A lower bound worked in full for ArO⁺, (5e, 4o)

The bond length is set to 1.72 Å. H is the Coulomb Hamiltonian of 5 electrons in the 4 natural orbitals of a ²B₁ CASSCF/def2-TZVP solution, with 10 inner orbitals (6 a₁, 2 b₁, 2 b₂) kept full.

Orbitals (C2v labels; main atomic weights):
1 (b₂): π*; O 2p 85%, Ar 3p 15%
2 (a₁): σ; Ar 3p 55%, O 2p 39%
3 (b₁): O 2pπ
4 (a₁): σ*; O 2p 56%, Ar 3p 36%

With E_pq = Σ_σ a†_pσ a_qσ, and leaving out the constant energy of the nuclei and inner orbitals, H = Σ h_pq E_pq + ½ Σ (pq|rs)(E_pq E_rs − δ_qr E_ps). The integrals below, rounded to whole millihartrees (mEh), define this finite model, whose lower bounds say nothing about the continuum. Those not related to them by permutation symmetry are zero.
h₁₁ = −3231, h₂₂ = −3035, h₃₃ = −3372, h₄₄ = −2883, h₂₄ = 500
(11|11) = 687, (22|22) = 540, (33|33) = 839, (44|44) = 627, (11|22) = 496, (11|33) = 681, (11|44) = 578, (22|33) = 511, (22|44) = 558, (33|44) = 610
(12|12) = 22, (13|13) = 36, (14|14) = 28, (23|23) = 24, (24|24) = 194, (34|34) = 29
(11|24) = −155, (12|14) = −12, (22|24) = −20, (23|34) = −17, (24|33) = −206, (24|44) = −87

Enclose its lowest doublet energy E by a trial state and a certificate short enough to check.

Energy bounds are rounded outwards (lower ones down, upper ones up), and floors on eigenvalues and the certificate's constant are rounded down. Gaps come from the printed energies.

The determinant Φ with occupations |2210⟩ has E₀ = 2h₁₁ + 2h₂₂ + h₃₃ + (11|11) + (22|22) + 4(11|22) + 2(11|33) + 2(22|33) − 2(12|12) − (13|13) − (23|23) = −10413. These orthogonal functions have its spin:
E₄₂²Φ/2, with coupling to Φ (24|24) = 194, lies −2h₂₂ + 2h₄₄ − (22|22) + (44|44) − 4(11|22) + 4(11|44) − 2(22|33) + 2(33|44) + 2(12|12) − 2(14|14) + (23|23) − (34|34) = 900 above it
E₃₂E₄₃Φ, with squared norm 2 and coupling to Φ −h₂₄ − 2(11|24) + (12|14) − (22|24) + 2(23|34) − (24|33) = −10
E₄₁²Φ/2, with coupling to Φ (14|14) = 28
On Φ and these, H − E₀ has the lower triangle [0; 194, 900; −10, 108, 727; 28, 22, −12, 405]. The coefficients 1, −0.21, 0.04, −0.05 give E ≤ −10413 − 44.5187/1.0498 ≤ −10455.40. Full CI, which is numerically exact, gives E ≤ −10456.071, so the correlation energy E₀ − E is 43.071 mEh.

On 5 electrons, H is a sum over pairs of K = (h + h′)/4 + v, where h and h′ act on the pair's two electrons and v is their repulsion. A doublet has on average 4 singlet and 6 triplet pairs. Each costs at least K's lowest eigenvalue for its spin (the D condition). The normalized pair 11 has 2×(−3231)/4 + 687 = −928.5, and 12 has (−3231 − 3035)/4 + 496 ± 22. Here are K's blocks, as rounded lower triangles, each with a floor on its eigenvalues that was proved by exact elimination.
Singlet 11, 22, 24, 33, 44: [−928.5; 22.0, −977.5; −17.0, 148.5, −727.5; 36.0, 24.0, −24.0, −847.0; 28.0, 194.0, 53.7, 29.0, −814.5] ≥ −1131.4
Singlet 12, 14: [−1048.5; −42.0, −922.5] ≥ −1061.3
Singlet 13: at least −933.8
Singlet 23, 34: [−1066.8; −98.0, −924.8] ≥ −1116.9
Triplet 12, 14: [−1092.5; −18.0, −978.5] ≥ −1095.3
Triplet 13: at least −1005.8
Triplet 23, 34: [−1114.8; 64.0, −982.8] ≥ −1140.8
Triplet 24: −1115.5
So E ≥ −4×1131.4 − 6×1140.8 = −11370.4, a gap of 2123% of the correlation energy.

Holes give the Q condition. The full shell has the Fock elements F₁₁ = −3231 + 687 + 2×496 − 22 + 2×681 − 36 + 2×578 − 28 = 880, F₂₂ = −3035 + 540 + 2×496 − 22 + 2×511 − 24 + 2×558 − 194 = 395, F₃₃ = −3372 + 839 + 2×681 − 36 + 2×511 − 24 + 2×610 − 29 = 982, F₄₄ = −2883 + 627 + 2×578 − 28 + 2×558 − 194 + 2×610 − 29 = 985 and F₂₄ = −300, and the energy tr(h + F) = −9279. Its 3 holes have −F for h and the same repulsion, and form 1.5 singlet and 1.5 triplet pairs.
Singlet 11, 22, 24, 33, 44: [−193.0; 22.0, 145.0; −17.0, 183.8, 62.0; 36.0, 24.0, −24.0, −143.0; 28.0, 194.0, 89.1, 29.0, −358.0] ≥ −428.8
Singlet 12, 14: [−119.5; −17.0, −326.5] ≥ −327.9
Singlet 13: −214.0
Singlet 23, 34: [−153.5; −73.0, −344.5] ≥ −369.3
Triplet 12, 14: [−163.5; 7.0, −382.5] ≥ −382.8
Triplet 13: −286.0
Triplet 23, 34: [−201.5; 39.0, −402.5] ≥ −409.9
Triplet 24: −326.0
So E ≥ −9279 − 1.5×428.8 − 1.5×409.9 ≥ −10537.1, a gap of 188%.

Subtracting squares first does better. Let γ_pq = ⟨E_pq⟩ and Γ_pq,rs = Σ_στ ⟨a†_pσ a†_qτ a_sτ a_rσ⟩ = Γ_qp,sr = Γ_rs,pq in a real state, so that ⟨H⟩ = Σ h_pq γ_pq + ½ Σ (pr|qs) Γ_pq,rs. ‖B‖² is ⟨B†B⟩ summed over any spin components, P†_pq = a†_p↑a†_q↓ + a†_q↑a†_p↓ (one term if p = q), T†_pq creates a normalized triplet pair, and σ_pq = a†_p σ a_q with Pauli's matrices.
s₁ = ‖P†₂₄ + 0.94P†₂₂ + 0.2P†₄₄‖² = 2.9236 − 1.8836γ₂₂ − 1.04γ₄₄ − 2.28γ₂₄ + 0.4418Γ₂₂,₂₂ + Γ₂₄,₂₄ + Γ₂₄,₄₂ + 0.02Γ₄₄,₄₄ + 1.88Γ₂₂,₂₄ + 0.188Γ₂₂,₄₄ + 0.4Γ₂₄,₄₄
s₂ = ‖σ₂₄ − 0.19σ₄₂ − 0.01σ₃₃‖² = 0.1083γ₂₂ + 0.0003γ₃₃ + 3γ₄₄ − 2.0722Γ₂₄,₂₄ − 1.0361Γ₂₄,₄₂ − 0.0003Γ₃₃,₃₃ + 1.14Γ₂₂,₄₄ + 0.0324Γ₂₃,₃₄ + 0.0162Γ₂₃,₄₃
s₃ = ‖T†₂₄‖² = 3 − 1.5γ₂₂ − 1.5γ₄₄ + 0.5Γ₂₄,₂₄ − 0.5Γ₂₄,₄₂
s₄ = ‖P†₃₃ + 0.24P†₁₁‖² = 1.0576 − 0.0576γ₁₁ − γ₃₃ + 0.0288Γ₁₁,₁₁ + 0.5Γ₃₃,₃₃ + 0.24Γ₁₁,₃₃
s₅ = ‖E₂₄ + 0.22E₄₂ − 0.2E₃₃ + 0.11E₁₁‖² = 0.0121γ₁₁ + 0.0484γ₂₂ + 0.04γ₃₃ + γ₄₄ + 0.0121Γ₁₁,₁₁ − 0.044Γ₁₃,₁₃ + 1.0484Γ₂₄,₄₂ + 0.04Γ₃₃,₃₃ + 0.2684Γ₁₂,₁₄ + 0.44Γ₂₂,₄₄ − 0.488Γ₂₃,₄₃
s₆ = ‖P†₂₂ + 0.34P†₁₁ + 0.23P†₄₄‖² = 1.1685 − 0.1156γ₁₁ − γ₂₂ − 0.0529γ₄₄ + 0.0578Γ₁₁,₁₁ + 0.5Γ₂₂,₂₂ + 0.02645Γ₄₄,₄₄ + 0.34Γ₁₁,₂₂ + 0.0782Γ₁₁,₄₄ + 0.23Γ₂₂,₄₄
s₇ = ‖P†₁₃‖² = 2 − γ₁₁ − γ₃₃ + Γ₁₃,₁₃ + Γ₁₃,₃₁
s₈ = ‖E₁₄ − 0.85E₁₂ + 0.33E₄₁‖² = 0.1089γ₁₁ + 0.7225γ₂₂ + γ₄₄ − 1.7γ₂₄ + 0.7225Γ₁₂,₂₁ + 1.1089Γ₁₄,₄₁ − 0.561Γ₁₁,₂₄ + 0.66Γ₁₁,₄₄ − 1.7Γ₁₂,₄₁
s₉ = ‖P†₃₃ + 0.6P†₂₂ + 0.23P†₄₄‖² = 1.4129 − 0.36γ₂₂ − γ₃₃ − 0.0529γ₄₄ + 0.18Γ₂₂,₂₂ + 0.5Γ₃₃,₃₃ + 0.02645Γ₄₄,₄₄ + 0.6Γ₂₂,₃₃ + 0.138Γ₂₂,₄₄ + 0.23Γ₃₃,₄₄

In ⟨H⟩ − 137s₁ − 72.7s₂ − 123.7s₃ − 114.6s₄ − 83s₅ − 54s₆ − 25.6s₇ − 15s₈ − 31s₉, these coefficients change:
constant: −2.9236×137 − 3×123.7 − 1.0576×114.6 − 1.1685×54 − 2×25.6 − 1.4129×31 ≥ −1050.94
γ₁₁: −3231 + 0.0576×114.6 − 0.0121×83 + 0.1156×54 + 25.6 − 0.1089×15 ≈ −3195.19
γ₂₂: −3035 + 1.8836×137 − 0.1083×72.7 + 1.5×123.7 − 0.0484×83 + 54 − 0.7225×15 + 0.36×31 ≈ −2548.96
γ₃₃: −3372 − 0.0003×72.7 + 114.6 − 0.04×83 + 25.6 + 31 ≈ −3204.14
γ₄₄: −2883 + 1.04×137 − 3×72.7 + 1.5×123.7 − 83 + 0.0529×54 − 15 + 0.0529×31 ≈ −2866.57
γ₂₄: 1000 + 2.28×137 + 1.7×15 = 1337.86
Γ₁₁,₁₁: 343.5 − 0.0288×114.6 − 0.0121×83 − 0.0578×54 ≈ 336.07
Γ₁₂,₂₁: 22 − 0.7225×15 ≈ 11.16
Γ₁₃,₁₃: 681 + 0.044×83 − 25.6 ≈ 659.05
Γ₁₃,₃₁: 36 − 25.6 = 10.4
Γ₁₄,₄₁: 28 − 1.1089×15 ≈ 11.37
Γ₂₂,₂₂: 270 − 0.4418×137 − 0.5×54 − 0.18×31 ≈ 176.89
Γ₂₄,₂₄: 558 − 137 + 2.0722×72.7 − 0.5×123.7 ≈ 509.8
Γ₂₄,₄₂: 194 − 137 + 1.0361×72.7 + 0.5×123.7 − 1.0484×83 ≈ 107.16
Γ₃₃,₃₃: 419.5 + 0.0003×72.7 − 0.5×114.6 − 0.04×83 − 0.5×31 ≈ 343.4
Γ₄₄,₄₄: 313.5 − 0.02×137 − 0.02645×54 − 0.02645×31 ≈ 308.51
Γ₁₁,₂₂: 22 − 0.34×54 = 3.64
Γ₁₁,₂₄: −24 + 0.561×15 ≈ −15.59
Γ₁₁,₃₃: 36 − 0.24×114.6 ≈ 8.5
Γ₁₁,₄₄: 28 − 0.0782×54 − 0.66×15 ≈ 13.88
Γ₁₂,₁₄: −310 − 0.2684×83 ≈ −332.28
Γ₁₂,₄₁: −24 + 1.7×15 = 1.5
Γ₂₂,₂₄: −40 − 1.88×137 = −297.56
Γ₂₂,₃₃: 24 − 0.6×31 = 5.4
Γ₂₂,₄₄: 194 − 0.188×137 − 1.14×72.7 − 0.44×83 − 0.23×54 − 0.138×31 ≈ 32.15
Γ₂₃,₃₄: −34 − 0.0324×72.7 ≈ −36.36
Γ₂₃,₄₃: −412 − 0.0162×72.7 + 0.488×83 ≈ −372.67
Γ₂₄,₄₄: −174 − 0.4×137 = −228.8
Γ₃₃,₄₄: 29 − 0.23×31 = 21.87
Sharing each, unrounded, among its equal moments gives new integrals, and a new K.
Singlet 11, 22, 24, 33, 44: [−925.45; 3.64, −920.70; −11.02, 26.10, −736.93; 8.50, 5.40, −24.04, −915.27; 13.88, 32.15, 74.72, 21.87, −816.26] ≥ −930.40
Singlet 12, 14: [−928.88; 1.84, −926.08] ≥ −929.80
Singlet 13: at least −930.39
Singlet 23, 34: [−903.28; −37.28, −878.68] ≥ −930.24
Triplet 12, 14: [−951.20; 0.34, −948.81] ≥ −951.26
Triplet 13: at least −951.19
Triplet 23, 34: [−951.28; 0.93, −936.68] ≥ −951.34
Triplet 24: at least −951.25
So E ≥ −1050.94 − 4×930.40 − 6×951.34 = −10480.58, a gap of 57%, and with the short trial state −10480.58 ≤ E ≤ −10455.40.

What each square buys, with the weights optimized afresh each time:
square | E ≥ with those up to it | E ≥ with all but it
s₁ | −10973 | −10783
s₂ | −10794 | −10560.2
s₃ | −10698 | −10675
s₄ | −10661 | −10556.7
s₅ | −10568.2 | −10616.6
s₆ | −10546.2 | −10524.9
s₇ | −10522.0 | −10505.6
s₈ | −10507.0 | −10513.2
s₉ | −10480.1 | −10507.0

A semidefinite program over all squares of aa, a†a† and a†a (DQG) certifies −10457.805 (a gap of 4.0%, in 0.02 s). Adding T1 and T2′, the sums of two squares of cubic operators whose three-electron terms cancel, gives −10456.072 (exact but for rounding).